Do the charges −1, −0.95 and 1 bind at masses 1, 1 and 1/2?

In the 3D continuum (ħ = 1), three particles with masses 1, 1 and 1/2 and charges −1, −0.95 and 1 have
H = p₁²/2 + p₂²/2 + p₃² + 0.95/r₁₂ − 1/r₁₃ − 0.95/r₂₃.
E is the bottom of the spectrum at zero total momentum, with no exchange symmetry imposed.

Final and intermediate bounds are rounded outwards (lower ones down, upper ones up), with their coefficients rounded in the safe direction and the limit on ε down. Percentages come from the printed numbers.

1. The threshold. The atom 13 has reduced mass 1/3 and energy −1/6 and the atom 23 has reduced mass 1/3 and energy −361/2400, so binding means E < −1/6 ≈ −0.16667.

2. One exponential. Any state's mean energy bounds E from above. Put r₁₂ = x + y, r₁₃ = x + z, r₂₃ = y + z, with volume r₁₂r₁₃r₂₃ dx dy dz. For the weight exp(−αx − βy − γz), let Π = αβγ. In units of 1/Π³, the overlap (the integral of 1) is 2(α + β + γ)(αβ + αγ + βγ) − 4Π, and the integral of 1/r₁₂ is 2α²β² + (α + β + γ)Π. By parts, ψ = e^(−F) has ⟨p²⟩ = ⟨∇²F⟩/2. Between two exponentials with exponents a, b and a′, b′ at a particle, its p² gives (a + b)(a′ + b′) − (ab′ + a′b)(1 − cos θ), with θ the angle there, and the integral of 1 − cos θ₁ is 4α²(β + γ). Take ψ = exp(−13r₁₃/2 − r₂₃/2).
ψ² has (α, β, γ) = (13, 1, 14), Π = 182 and overlap 2·28·209 − 4·182 = 10976. 1/r₁₂ gives 2·13² + 5096 = 5434, 1/r₁₃ gives 2·182² + 5096 = 71344 and 1/r₂₃ gives 2·14² + 5096 = 5488.
Then p₁² gives (13/2)·71344 = 463736, p₂² gives (1/2)·5488 = 2744 and p₃² gives (13/2)·71344 + (1/2)·5488 = 466480. The kinetic energy is (1/2)·463736 + (1/2)·2744 + 466480 = 699720 and the net attraction is −0.95·5434 + 71344 + 0.95·5488 = 71395.3.
Multiplying the exponents by λ gives ⟨H⟩ ≤ 63.75λ² − 6.50467λ. At λ ≈ 0.05102, E ≤ −6.50467²/(4·63.75) ≤ −0.16592. That is 0.45% above −1/6.

3. Two exponentials. Take ψ = φ + 0.8χ, with φ = exp(r₁₂ − 5r₁₃ − 10r₂₃) and χ = exp(−r₁₂ − 10r₁₃ − r₂₃).
φ² has (α, β, γ) = (8, 18, 30), Π = 4320 and overlap 2·56·924 − 4·4320 = 86208. 1/r₁₂ gives 2·144² + 241920 = 283392, 1/r₁₃ gives 2·240² + 241920 = 357120 and 1/r₂₃ gives 2·540² + 241920 = 825120.
Then p₁² gives −283392 + 5·357120 = 1502208, p₂² gives −283392 + 10·825120 = 7967808 and p₃² gives 5·357120 + 10·825120 = 10036800. The kinetic energy is (1/2)·1502208 + (1/2)·7967808 + 10036800 = 14771808 and the net attraction is −0.95·283392 + 357120 + 0.95·825120 = 871761.6.
φχ has (α, β, γ) = (15, 11, 26), Π = 4290 and overlap 2·52·841 − 4·4290 = 70304. 1/r₁₂ gives 2·165² + 223080 = 277530, 1/r₁₃ gives 2·390² + 223080 = 527280 and 1/r₂₃ gives 2·286² + 223080 = 386672. The three 1 − cos θ give 33300, 19844 and 70304.
Then p₁² gives 44·70304 + 5·33300 = 3259876, p₂² gives 18·70304 − 9·19844 = 1086876 and p₃² gives 165·70304 − 105·70304 = 4218240. The kinetic energy is (1/2)·3259876 + (1/2)·1086876 + 4218240 = 6391616 and the net attraction is −0.95·277530 + 527280 + 0.95·386672 = 630964.9.
χ² has (α, β, γ) = (22, 4, 22), Π = 1936 and overlap 2·48·660 − 4·1936 = 55616. 1/r₁₂ gives 2·88² + 92928 = 108416, 1/r₁₃ gives 2·484² + 92928 = 561440 and 1/r₂₃ gives 2·88² + 92928 = 108416.
Then p₁² gives 108416 + 10·561440 = 5722816, p₂² gives 108416 + 108416 = 216832 and p₃² gives 10·561440 + 108416 = 5722816. The kinetic energy is (1/2)·5722816 + (1/2)·216832 + 5722816 = 8692640 and the net attraction is −0.95·108416 + 561440 + 0.95·108416 = 561440.
Relative to φ², the other two have the weights 1.6·(144/143)³ ≈ 1.633802 and 0.64·(270/121)³ ≈ 7.110746. The sums are about 596542 for the norm, 87025600 for the kinetic energy and 5894890 for the attraction.
Multiplying the exponents by λ gives ⟨H⟩ ≤ 145.884λ² − 9.88176λ. At λ ≈ 0.03387, E ≤ −9.88176²/(4·145.884) ≤ −0.16734.

Result: E ≤ −0.16734. The system is bound by at least 0.16734 − 1/6 ≥ 0.00067, or about 0.40% of the atom's binding energy, which step 2's state missed. A large basis gives −0.17147 (uncertified), so the proof finds about 14% of the binding.
Step 3's state has ⟨1/r₁₂⟩ ≤ 0.0857, ⟨1/r₁₃⟩ ≈ 0.296 and ⟨1/r₂₃⟩ ≈ 0.126. So it stays below −1/6 while the coefficient of 1/r₁₂ is under 0.95 + 0.00067/0.0857 ≥ 0.9578.

Second case. Three particles with masses 1, 1 and 1/2 and charges −1, −1 and 1.05 have
H = p₁²/2 + p₂²/2 + p₃² + 1/r₁₂ − 1.05/r₁₃ − 1.05/r₂₃.

1. The threshold. The atom 13 has reduced mass 1/3 and energy −0.18375, so binding means E < −0.18375. Far away, particle 2 feels −1/(20r), which guarantees some binding but not how much.

2. One exponential. Take ψ = exp(−13r₁₃/2 − r₂₃/2).
ψ² has (α, β, γ) = (13, 1, 14), Π = 182 and overlap 2·28·209 − 4·182 = 10976. 1/r₁₂ gives 2·13² + 5096 = 5434, 1/r₁₃ gives 2·182² + 5096 = 71344 and 1/r₂₃ gives 2·14² + 5096 = 5488.
Then p₁² gives (13/2)·71344 = 463736, p₂² gives (1/2)·5488 = 2744 and p₃² gives (13/2)·71344 + (1/2)·5488 = 466480. The kinetic energy is (1/2)·463736 + (1/2)·2744 + 466480 = 699720 and the net attraction is −5434 + 1.05·71344 + 1.05·5488 = 75239.6.
Multiplying the exponents by λ gives ⟨H⟩ ≤ 63.75λ² − 6.85491λ. At λ ≈ 0.05376, E ≤ −6.85491²/(4·63.75) ≤ −0.18427. That is 0.28% below −0.18375.

3. Two exponentials. Take ψ = φ + χ, with φ = exp(−10r₁₃ − 3r₂₃) and χ = exp(−3r₁₃ − 10r₂₃).
φ² has (α, β, γ) = (20, 6, 26), Π = 3120 and overlap 2·52·796 − 4·3120 = 70304. 1/r₁₂ gives 2·120² + 162240 = 191040, 1/r₁₃ gives 2·520² + 162240 = 703040 and 1/r₂₃ gives 2·156² + 162240 = 210912.
Then p₁² gives 10·703040 = 7030400, p₂² gives 3·210912 = 632736 and p₃² gives 10·703040 + 3·210912 = 7663136. The kinetic energy is (1/2)·7030400 + (1/2)·632736 + 7663136 = 11494704 and the net attraction is −191040 + 1.05·703040 + 1.05·210912 = 768609.6.
φχ has (α, β, γ) = (13, 13, 26), Π = 4394 and overlap 2·52·845 − 4·4394 = 70304. 1/r₁₂ gives 2·169² + 228488 = 285610, 1/r₁₃ gives 2·338² + 228488 = 456976 and 1/r₂₃ gives 2·338² + 228488 = 456976. The three 1 − cos θ give 26364, 26364 and 70304.
Then p₁² gives 30·70304 = 2109120, p₂² gives 30·70304 = 2109120 and p₃² gives 169·70304 − 109·70304 = 4218240. The kinetic energy is (1/2)·2109120 + (1/2)·2109120 + 4218240 = 6327360 and the net attraction is −285610 + 1.05·456976 + 1.05·456976 = 674039.6.
χ² mirrors φ², so φχ counts with the relative weight (120/169)³ ≈ 0.3580005. The sums are about 95472.9 for the norm, 13759900 for the kinetic energy and 1009920 for the attraction.
Multiplying the exponents by λ gives ⟨H⟩ ≤ 144.124λ² − 10.5780λ. At λ ≈ 0.03670, E ≤ −10.5780²/(4·144.124) ≤ −0.19409.

Result: E ≤ −0.19409. The system is bound by at least 0.19409 − 0.18375 = 0.01034, or about 5.6% of the atom's binding energy. A large basis gives −0.20043 (uncertified), so the proof finds about 62% of the binding.
Step 3's state has ⟨1/r₁₂⟩ ≤ 0.113, ⟨1/r₁₃⟩ ≈ 0.239 and ⟨1/r₂₃⟩ ≈ 0.239. So it stays below −0.18375 while the coefficient of 1/r₁₂ is under 1 + 0.01034/0.113 ≥ 1.091. Its symmetry also makes ⟨H⟩ the same for the inverse masses 1 ± ε, whose threshold is −0.55125/(3 − ε). Since 3 − 0.55125/0.19409 > 0.15, those bind for all ε ≤ 0.15.